3-state Potts model on the Lieb lattice, with J₁, J₂, J₃′ and J₃″

The infinite Lieb lattice consists of the integer points (x, y) with no odd coordinate (type A) or one (type B), with metric R² = x² + y². Each site has one of 3 colours s, and H = Σ J δ(sᵢ, sⱼ), counting each pair once, with couplings labelled by symmetry class.

class | R² | example | pairs per site
1 | 1 | (0,0) to (1,0), A–B | 4/3
2 | 2 | (1,0) to (0,1), B–B | 4/3
3′ | 4 | (−1,0) to (1,0), B–B, a site at its midpoint | 2/3
3″ | 4 | (0,1) to (2,1), B–B, no site at its midpoint | 2/3

Bound the ground-state energy per site, E₀, for (J₁, J₂, J₃′, J₃″) = (−5, 3, 2, 2), (−6, 3, 2, −3), (−8, 2, −4, 3) and (6, 2, 1, 2).

With spatial averages P = ⟨δ(sᵢ, sⱼ)⟩, the energy per site is E = (4/3)J₁P₁ + (4/3)J₂P₂ + (2/3)J₃′P₃′ + (2/3)J₃″P₃″. An inequality that holds in every state of a small cluster can be averaged over all the cluster's symmetry images. That makes it a linear constraint on these moments in any configuration, periodic or not. Below, a, b, c, … are the values on a cluster's sites, in order, and brackets give the classes of their pairs. Each step adds a constraint that the last optimum violates, and minimizes E again. The steps were picked from a wider search, with the final certificate known.

For (−5, 3, 2, 2), E = −(20/3)P₁ + 4P₂ + (4/3)P₃′ + (4/3)P₃″. Term by term, E ≥ −20/3 at the moments (P₁, P₂, P₃′, P₃″) = (1, 0, 0, 0).
On the right triangle a (0,0), b (1,0), c (0,1) [ab, ac in class 1; bc in 2], weights −1, 1, 1 give ⟨Σ N²⟩ = 3 − 4P₁ + 2P₂ ≥ 1, or L₁ = 1 − 2P₁ + P₂ ≥ 0. Here N is the total weight of the sites of one colour, and 3 integers with a given sum have the least Σ N² when as equal as possible. It was −1 at the last optimum; now linear programming gives E ≥ −10/3 at (1/2, 0, 0, 0).
On the 4-site cluster a (−1,0), b (0,0), c (1,0), d (0,1) [ab, bc, bd in 1; ad, cd in 2; ac in 3′], weights 1, −1, 1, 1 give ⟨Σ N²⟩ = 4 − 6P₁ + 4P₂ + 2P₃′ ≥ 1+1, or L₂ = 1 − 3P₁ + 2P₂ + P₃′ ≥ 0. It was −1/2; now E ≥ −8/3 at (1, 1, 0, 0).
On (−1,0), (0,0), (1,0) [ab, bc in 1; ac in 3′], weights 1, −1, 1 give ⟨Σ N²⟩ = 3 − 4P₁ + 2P₃′ ≥ 1, or L₃ = 1 − 2P₁ + P₃′ ≥ 0. It was −1, but (2/3, 1/3, 1/3, 0) still reaches −8/3.
On the centred square a (0,−1), b (−1,0), c (0,0), d (1,0), e (0,1) [ac, bc, cd, ce in 1; ab, ad, be, de in 2; ae, bd in 3′], weights 1, 1, −2, 1, 1 give ⟨Σ N²⟩ = 8 − 16P₁ + 8P₂ + 4P₃′ ≥ 1+1, or L₄ = 3 − 8P₁ + 4P₂ + 2P₃′ ≥ 0. It was −1/3, but (1/2, 0, 1/2, 0) still reaches −8/3.
On the square a (1,0), b (0,1), c (2,1), d (1,2) [ab, ac, bd, cd in 2; ad, bc in 3″], unit weights give ⟨Σ N²⟩ = 4 + 8P₂ + 4P₃″ ≥ 4+1+1, or L₅ = −1 + 4P₂ + 2P₃″ ≥ 0. It was −1; now E ≥ −5/2 at (5/8, 1/4, 1/2, 0).
The certificate is E + 5/2 = (2/3)L₁ + (2/3)L₄ + (1/6)L₅ + P₃″, in which no term is negative. From above, a search of periodic cells suggests colour 1 at (0,1), (2,3); colour 2 at (0,0), (1,0), (2,0), (3,0); otherwise colour 3, with periods (4,0), (0,4) (12-site 2×2 cell). Per cell 10 of 16, 4 of 16, 4 of 8 and 0 of 8 pairs are alike, which matches the optimum, so E₀ = −5/2.
Relative to the ordering energy (a uniformly random configuration’s energy minus this one’s), 5/2, the gap went 167%, 33%, 6.7%, 6.7%, 6.7%, 0, and dropping one constraint reopens it to 6.7% (L₁), 6.7% (L₄) or 6.7% (L₅). In this structure (2,1) and (0,3) and their periodic copies can each change at no cost, and no two share a term, so the residual entropy is at least (1/6) ln 2 per site.

For (−6, 3, 2, −3), E = −8P₁ + 4P₂ + (4/3)P₃′ − 2P₃″. With L₁ to L₅, E ≥ −16/3 at (3/4, 1/2, 1/2, 1).
The certificate is E + 16/3 = (4/3)L₁ + (2/3)L₄ + 2(1 − P₃″). Take colour 1 where y ≡ 1 mod 4; colour 2 for 3; otherwise colour 3 (6-site cell). Per cell 4 of 8, 0 of 8, 2 of 4 and 4 of 4 pairs are alike, and the moments are (1/2, 0, 1/2, 1), so E₀ = −16/3.
Relative to the ordering energy, −14/9 + 16/3 = 34/9, dropping one constraint reopens the gap to 8.8% (L₁) or 5.9% (L₄). The simpler choice of colour 1 everywhere has moments (1, 1, 1, 1), so the certificate's nonzero term is L₄ = 1, and it lies (2/3)·1 = 2/3 above the lower bound.

For (−8, 2, −4, 3), E = −(32/3)P₁ + (8/3)P₂ − (8/3)P₃′ + 2P₃″. With L₁ to L₅, E ≥ −32/3 at (1, 1, 1, 0).
On (1,0), (0,1), (2,1) [ab, ac in 2; bc in 3″], weights −1, 1, 1 give ⟨Σ N²⟩ = 3 − 4P₂ + 2P₃″ ≥ 1, or L₆ = 1 − 2P₂ + P₃″ ≥ 0. It was −1; now E ≥ −28/3 at (3/4, 1/2, 1, 0).
The certificate is E + 28/3 = (16/3)L₁ + (4/3)L₆ + (8/3)(1 − P₃′) + (2/3)P₃″. Take colour 1 at (0,0), (1,0), (3,0), (0,1), (0,3); otherwise colour 2, with periods (4,0), (0,4) (12-site 2×2 cell). Per cell 12 of 16, 8 of 16, 8 of 8 and 0 of 8 pairs are alike, which matches the optimum, so E₀ = −28/3.
Relative to the ordering energy, −26/9 + 28/3 = 58/9, the gap went 21%, 0, and dropping one constraint reopens it to 21% (L₁) or 21% (L₆). For general couplings the multipliers are −2J₁/3 on L₁, (−J₁ − 2J₂)/3 on L₆, −2J₃′/3 on (1 − P₃′) and (J₁ + 2J₂ + 2J₃″)/3 on P₃″. Varying J₃″ alone, the proof holds for J₃″ ≥ 2. Below 2 the structure is beaten by colour 1 everywhere, with moments (1, 1, 1, 1).

For (6, 2, 1, 2), E = 8P₁ + (8/3)P₂ + (2/3)P₃′ + (4/3)P₃″. With L₁ to L₆, E ≥ 2/3 at (0, 0, 0, 1/2).
On the sites of L₂, unit weights give ⟨Σ N²⟩ = 4 + 6P₁ + 4P₂ + 2P₃′ ≥ 4+1+1, or L₇ = −1 + 3P₁ + 2P₂ + P₃′ ≥ 0. It was −1; now E ≥ 1 at (0, 1/4, 1/2, 0).
The certificate is E − 1 = (1/3)L₅ + (2/3)L₇ + 6P₁ + (2/3)P₃″. Take colour 1 where 2x + y ≡ 0, 4 mod 8; colour 2 for 1, 3, 6; otherwise colour 3 (12-site cell). Per cell 0 of 16, 4 of 16, 4 of 8 and 0 of 8 pairs are alike, which matches the optimum, so E₀ = 1.
Relative to the ordering energy, 38/9 − 1 = 29/9, the gap went 10%, 0, and dropping one constraint reopens it to 10% (L₅) or 10% (L₇). As P₂ = 1/4 + (1/4)L₅ − (1/2)P₃″, any configuration within ε of E₀ has 1/4 − (3/4)ε ≤ P₂ ≤ 1/4 + (3/4)ε.

The searches whose results were kept took 0.2 s.